A donor in an anisotropic sheet and a parabolic channel

The masses along x and y are 1 and 0.5. In effective atomic units H = ½p_x² + p_y² + y² − 1/r. Enclose E, the lowest level with odd parity under x → −x and even parity under y → −y, in the 2D continuum.

Bounds are rounded outwards (lower ones down, upper ones up). Gaps and percentages come from the printed numbers.

Without the attraction the spectrum starts at E₀ = 1, the zero-point energy of the well.

Lowering every inverse mass to 1 and dropping the harmonic term leaves a Coulomb level with n = 3/2, so E ≥ −1/(2·1·1.5²) ≥ −0.2223. From above, the trial function r e^(−λr) with n, abs(m) = 3/2, 1 has ⟨H⟩ = 0.625λ² − (2/3)λ + 1.25/λ², and λ = 1.3 gives E ≤ 0.9293.

To prove E ≥ ε, show that H − ε has no negative eigenvalue. For a share t of the kinetic energy, write H − ε = [t(p² + λ²)/2 − 1/r] + W. The bracket is diagonal in the Sturmians, which are Coulomb functions with the common exponent λ and ⟨1/r⟩ = 1. Its entries are tλn − 1, with n = radial nodes + |m| + ½, so only the first few are negative. W is a sum of squares ‖Xψ‖². Projecting each Xψ on a few Sturmians can only lower it, and leaves a finite matrix (Bazley–Fox).

Take t = 1, λ = 0.52 and ε = 0.3647, so that W = 0.5|p_y − iy|² + 0.5y² + 0.0001 in this sector, where |X|² means X†X. Drop the last term, which is positive. Let c₁ to c₈ be ψ's coefficients on (n, abs(m)) = (3/2, 1), (5/2, 1), (7/2, 1), (7/2, 3), (9/2, 1), (9/2, 3), (11/2, 1), (11/2, 3). The bracket is nonnegative on all others, and on these it gives
  −0.22c₁² + 0.3c₂² + 0.82c₃² + 0.82c₄² + 1.34c₅² + 1.34c₆² + 1.86c₇² + 1.86c₈².
Projected on n ≤ 7/2, the term in |p_y − iy|² adds
  5.316(c₁ − 2.009c₂ + 1.584c₃ − 2.763c₄ − 0.4863c₅ + 1.135c₆ + 0.03503c₇ − 0.07566c₈)²
  + 9.593(c₂ − 2.431c₃ + 1.348c₄ + 1.980c₅ − 2.963c₆ − 0.5266c₇ + 1.138c₈)².
The term in y² adds
  6.667(c₁ − √3 c₂ + (√6/2)c₃ − (7√10/10)c₄ − (√10/10)c₅ + (√70/10)c₆)²
  + 13.33(c₂ − (3√2/2)c₃ + (7√30/30)c₄ + (3√30/10)c₅ − (√210/6)c₆ − (√5/5)c₇ + (√210/15)c₈)².
The sum has the diagonal 11.8, 64.7, 141, 113, 76.9, 175, 7.19, 26.8. Eliminating c₈ down to c₁ gives the pivots 26.8, 2.23, 20.3, 2.10, 26.3, 1.33, 0.777, 0.012. With no negative pivots, E ≥ 0.3647.

Now every square is projected on n ≤ N + 1 and abs(m) ≤ max abs(m) + 1. The upper bound is Rayleigh–Ritz's on n ≤ N, with its own λ, and both are checked in interval arithmetic.
N | max abs(m) | functions | λ | t | lower | upper | gap/binding | seconds, given λ
3/2 | 1 | 1 | 1.4 | 0.26 | 0.606 | 0.93 | 0.92 | 0.03
5/2 | 2 | 2 | 1.8 | 0.18 | 0.616 | 0.84 | 0.64 | 0.03
7/2 | 3 | 4 | 1.6 | 0.2 | 0.6398 | 0.711 | 0.20 | 0.03
11/2 | 5 | 9 | 1.6 | 0.19 | 0.6473 | 0.668 | 0.059 | 0.03
15/2 | 7 | 16 | 2 | 0.14 | 0.64890 | 0.6541 | 0.015 | 0.03
21/2 | 10 | 30 | 2 | 0.14 | 0.64927 | 0.6508 | 0.0044 | 0.04
29/2 | 14 | 56 | 2.5 | 0.096 | 0.649379 | 0.64954 | 4.6e-4 | 0.04
41/2 | 18 | 108 | 3 | 0.07 | 0.6493877 | 0.649406 | 5.2e-5 | 0.06
57/2 | 22 | 198 | 4 | 0.041 | 0.64938848 | 0.6493906 | 6.0e-6 | 0.09
81/2 | 28 | 378 | 5 | 0.026 | 0.64938852 | 0.64938866 | 4.0e-7 | 0.6
The binding energy obeys 0.35061134 ≤ E₀ − E ≤ 0.35061148, and relative gaps use its lower end. The earlier lower bounds fall short of the best upper one by 249% (heaviest mass) and 81% (the worked projection).

At N = 41/2 and ε = 0.6493877, W = 0.465p_x² + 0.965|p_y − iy|² + 0.035y² + 0.0006123. Without the term in p_x², the bound is −0.6; without |p_y − iy|², the bound is 0.615; without y², the bound is 0.632.

Keeping only the lowest angular momenta, at N = 41/2 and the same λ, with t searched afresh:
max abs(m) | its weight in ψ at N = 81/2 (uncertified) | lower | upper
1 | 0.8762 | 0.633 | 0.82
3 | 0.1017 | 0.6454 | 0.694
5 | 0.0176 | 0.6484 | 0.663
7 | 0.0035 | 0.64913 | 0.6536
9 | 7.7e-4 | 0.64931 | 0.6508

The best Ritz function's moments (uncertified), with the first trial's in brackets, are ⟨1/r⟩ ≈ 0.604 (0.867), ⟨x²⟩ ≈ 5.38 (2.22), ⟨y²⟩ ≈ 0.476 (0.740), ⟨p_x²⟩ ≈ 0.501 (1.27) and ⟨p_y²⟩ ≈ 0.527 (0.422).

Other levels, bounded the same way:
sector | level | lower | upper | level − E ≥ | ≤
even in x, even in y | 1 | −1.05727 | −1.05646 | −1.70666 | −1.70584

Varying the coefficient of y²:
coefficient of y² | E₀ | binding at least | at most
0.16 | 0.4 | 0.30563 | 0.30564
0.64 | 0.8 | 0.33970 | 0.33971
1 | 1 | 0.35061 | 0.35062
2.56 | 1.6 | 0.37296 | 0.37298